Weighted clusters for the spin-1/2 Heisenberg model in a field on a bond-depleted simple cubic lattice, J = (1, 0.5, 0.5, 0.3), h = 0.5

Spins 1/2 sit on an infinite simple cubic lattice with 2/9 of its bonds removed. Its 3D cell has six sites (A1 to A4, B1, B2), and B2(1,0,0) is B2 shifted by (1,0,0) cells. Each cell's 14 bonds form four symmetry classes:
class 1, J₁ = 1: A1–B2(1,0,0), A2–B1, A3–B2, A4–B1(−1,0,0) (making three-site paths)
class 2, J₂ = 0.5: A1–A4(0,1,1), A2–A3(1,0,1) (making dimers)
class 3, J₃ = 0.5: A1–B2, A2–B1(1,0,0), A3–B2(−1,0,0), A4–B1 (making three-site paths)
class 4, J₄ = 0.3: A1–A2, A1–A2(0,1,0), A3–A4, A3–A4(0,1,0) (making chains)
H = Σ J Sᵢ·Sⱼ − h Σ Sᶻᵢ counts each bond once, with h = 0.5 and ħ = 1. Bound the ground-state energy per site, e.

Bounds are rounded outwards (lower ones down, upper ones up), and the levels in the term-by-term sum down. Gaps and percentages come from the printed numbers.

Let c₁, c₂, c₃, c₄ be the means of ⟨S·S⟩ over each class and m(A), m(B) those of ⟨Sᶻ⟩ over each letter's sites. Then e = (2/3)c₁ + (1/6)c₂ + (1/3)c₃ + 0.2 c₄ − (1/3)m(A) − (1/6)m(B). Let each bond take the field (5/26)|J| from an A site and (1/6)|J| from a B site. One bond splits by its total Sᶻ, with levels −0.25 ± √(0.5² + (1/78)²), 11/156, 67/156 in class 1; −0.375, 0.125, 3/104, 23/104 in class 2; −0.125 ± √(0.25² + (1/156)²), 11/312, 67/312 in class 3; −0.225, 0.075, 9/520, 69/520 in class 4. Term by term, e ≥ −(2/3) × 0.7502 − (1/3) × 0.375 − (2/3) × 0.3751 − (2/3) × 0.225 = −1.0252.

Any state bounds e from above. These repeat a unit along the given cell vectors, perhaps with commuting or disjoint gates on top, so that interval arithmetic can evaluate them on the infinite lattice.
optimized unit | repeated by | e ≤
six unentangled spins | (1,0,0) (0,1,0) (0,0,1) | −0.3649
six spins with 14 commuting gates exp(−iθSᶻSᶻ), one a bond, in local axes | (1,0,0) (0,1,0) (0,0,1) | −0.4639
two 12-site clusters | (2,−1,−1) (1,1,0) (1,0,1) | −0.4590
one 12-site cluster joined by two 4-site gates | (1,0,−1) (1,−1,0) (0,1,1) | −0.4700

For Anderson's cluster bound, spread one cell's total couplings, 4 for c₁, 1 for c₂, 2 for c₃, 1.2 for c₄, −2 for m(A) and −1 for m(B), over the matching terms in a cluster, to make an operator W. Averaged over its symmetry copies, ⟨W⟩ = 6e in the ground state, so e ≥ λ/6 for its lowest eigenvalue λ. The weights can be tuned, and other terms added with weights that cancel over equivalent places, since neither changes that average. These are five of 38 clusters tried with tuned weights, each the best trade-off of bound and simplicity in its size range, except IV, picked as a weaker contrast:
I, A1 with its five neighbours and two further sites: A1, A4(0,1,1), B2, B2(1,0,0), A3(1,0,0), A2, A2(0,1,0), A3(2,0,0)
II, a class-1 bond with its seven neighbours and one further site: A1, B2(1,0,0), A3(1,0,0), B2, A1(1,0,0), A3(2,0,0), A4(0,1,1), B2(2,0,0), A2, A2(0,1,0)
III, a class-1 bond with its seven neighbours and three further sites: A1, B2(1,0,0), A3(1,0,0), B2, A1(1,0,0), A3(2,0,0), A4(0,1,1), B2(2,0,0), A2, A2(0,1,0), A4(1,1,1), A2(1,0,−1)
IV, a class-2 bond with its eight neighbours and two further sites: A1, A4(0,1,1), B2, B1(0,1,1), B2(1,0,0), B1(−1,1,1), A3(1,0,0), A2(−1,1,1), A2, A2(0,1,0), A3(0,0,1), A3(0,1,1)
V, a class-1 bond with its seven neighbours and five further sites: A1, B2(1,0,0), A3(1,0,0), B2, A1(1,0,0), A3(2,0,0), A4(0,1,1), B2(2,0,0), A2, A2(0,1,0), A4(1,1,1), A2(1,0,−1), A3(1,0,1), A3(1,1,1)

The table has certified lower bounds on e, with the number of free weights in brackets. The gap is from a row's best bound to the best trial state's energy, relative to that energy's magnitude, 0.4700.
cluster | sites | bonds by class | equal weights | tuned weights | added pair terms | added three-site terms | gap | seconds
I | 8 | 2+1+3+2 | −0.6316 | −0.5363 (8) | −0.5356 (14) | −0.5352 (20) | 14% | 1
II | 10 | 4+1+4+2 | −0.6037 | −0.5203 (13) | −0.5176 (37) | −0.5168 (109) | 10% | 14
III | 12 | 4+3+4+2 | −0.6194 | −0.5159 (17) | −0.5083 (67) | not run | 8.1% | 12
IV | 12 | 4+1+4+4 | −0.6205 | −0.5460 (5) | −0.5457 (9) | −0.5452 (15) | 16% | 5
V | 14 | 4+5+4+4 | −0.5954 | −0.5153 (20) | not run | not run | 9.6% | 32
On III, tuned weights close 69% of the gap from −0.6194 and added pair terms 5.1%. The 10 sites of II beat the 12 of IV by 0.0284.

Number the sites of I from 1 to 8. Each row's terms share its weight evenly.
for | terms | equal weight | mean in a ground state of that W | tuned weight
c₁ | 1–4 | 2 | −0.365 | 2.63
c₁ | 4–5 | 2 | −0.584 | 1.37
c₂ | 1–2 | 1 | −0.391 | 1
c₃ | 1–3 | 2/3 | −0.337 | 0.98
c₃ | 3–5 | 2/3 | −0.316 | 0.07
c₃ | 4–8 | 2/3 | 0.009 | 0.95
c₄ | 1–6, 1–7 | 1.2 | −0.260 | 1.2
m(A) | 1 | −1/3 | −0.254 | −1.27
m(A) | 2 | −1/3 | 0.418 | −0.21
m(A) | 5 | −1/3 | −0.153 | −0.24
m(A) | 6, 7 | −2/3 | 0.476 | −0.18
m(A) | 8 | −1/3 | 0.486 | −0.1
m(B) | 3 | −0.5 | 0.395 | −0.13
m(B) | 4 | −0.5 | 0.156 | −0.87
Equal weights let m(A) be −0.254 on site 1 but 0.486 on the equivalent site 8. Tuning gives these two terms the weights −1.3 and −0.10, and both means become 0.091 in a mixture of the tuned W's lowest states. For total Sᶻ = −2, −1, 0, 1, 2, W's lowest levels are −2.8903, −3.1933, −3.2175, −3.2171, −3.1026, and no other sector goes below the least of them. With these rounded weights, interval Cholesky factorization proves W ≥ −3.2175, so e ≥ −0.5363.

That optimum still tells apart operators that the lattice makes equivalent. Added terms equalize the set below, the best of up to four tried, using two of the six further free weights.
added terms | mean beforehand | weight
Sᶻ₁Sᶻ₃ | −0.088 | 0.24
Sᶻ₃Sᶻ₅ | −0.086 | 0.35
Sᶻ₄Sᶻ₈ | −0.098 | −0.59
The 14 earlier weights are now 2.63, 1.37, 1, 0.89, −0.07, 1.18, 1.2, −1.28, −0.21, −0.24, −0.18, −0.09, −0.18, −0.82. With this rounding, W ≥ −3.2142, so e ≥ −0.5357, a gain of 0.0006. The table's −0.5356 comes from a separate certificate, with all 14 free weights tuned to seven decimals.

The best lower bound is the table's entry for III with added pair terms, whose certificate isn't printed. So −0.5083 ≤ e ≤ −0.4700, which is 0.1051 to 0.1434 below the unentangled state's −0.3649. Diagonalizing 12 sites with periods (1,0,−1) (1,−1,0) (0,1,1) gives an uncertified −0.5013.
uncertified mean | optimum of cluster III | best trial state | difference × coefficient in e
c₁ | −0.4330 | −0.4196 | 0.0089
c₂ | −0.2896 | −0.2494 | 0.0067
c₃ | −0.2548 | −0.2466 | 0.0027
c₄ | −0.2749 | −0.1488 | 0.0252
m(A) | 0.0927 | 0.1132 | −0.0068
m(B) | 0.0026 | −0.0060 | 0.0014
The last column adds up to 0.0381, which differs from cluster III's gap of 0.0383 owing to rounding.

Retuning cluster III, without added terms, at other values of h gives these bounds, beside some of its uncertified means:
h | e ≥ | m(A) | m(B)
0.1 | −0.5005 | 0.02 | 0.001
0.3 | −0.5056 | 0.06 | 0.002
0.7 | −0.5313 | 0.13 | 0.01
0.9 | −0.5520 | 0.17 | 0.01
1.3 | −0.6098 | 0.23 | 0.05
Used as a trial state at another h, the original ground state has energy e + (−(2/3)m(A) − (1/3)m(B))(h − 0.5), which can't be below that row's bound. Since e ≤ −0.4700, h = 1.3 gives (2/3)m(A) + (1/3)m(B) ≤ (−0.6098 + 0.4700)/(−0.8) ≤ 0.175 and h = 0.1 gives (2/3)m(A) + (1/3)m(B) ≥ (−0.5005 + 0.4700)/0.4 ≥ −0.077.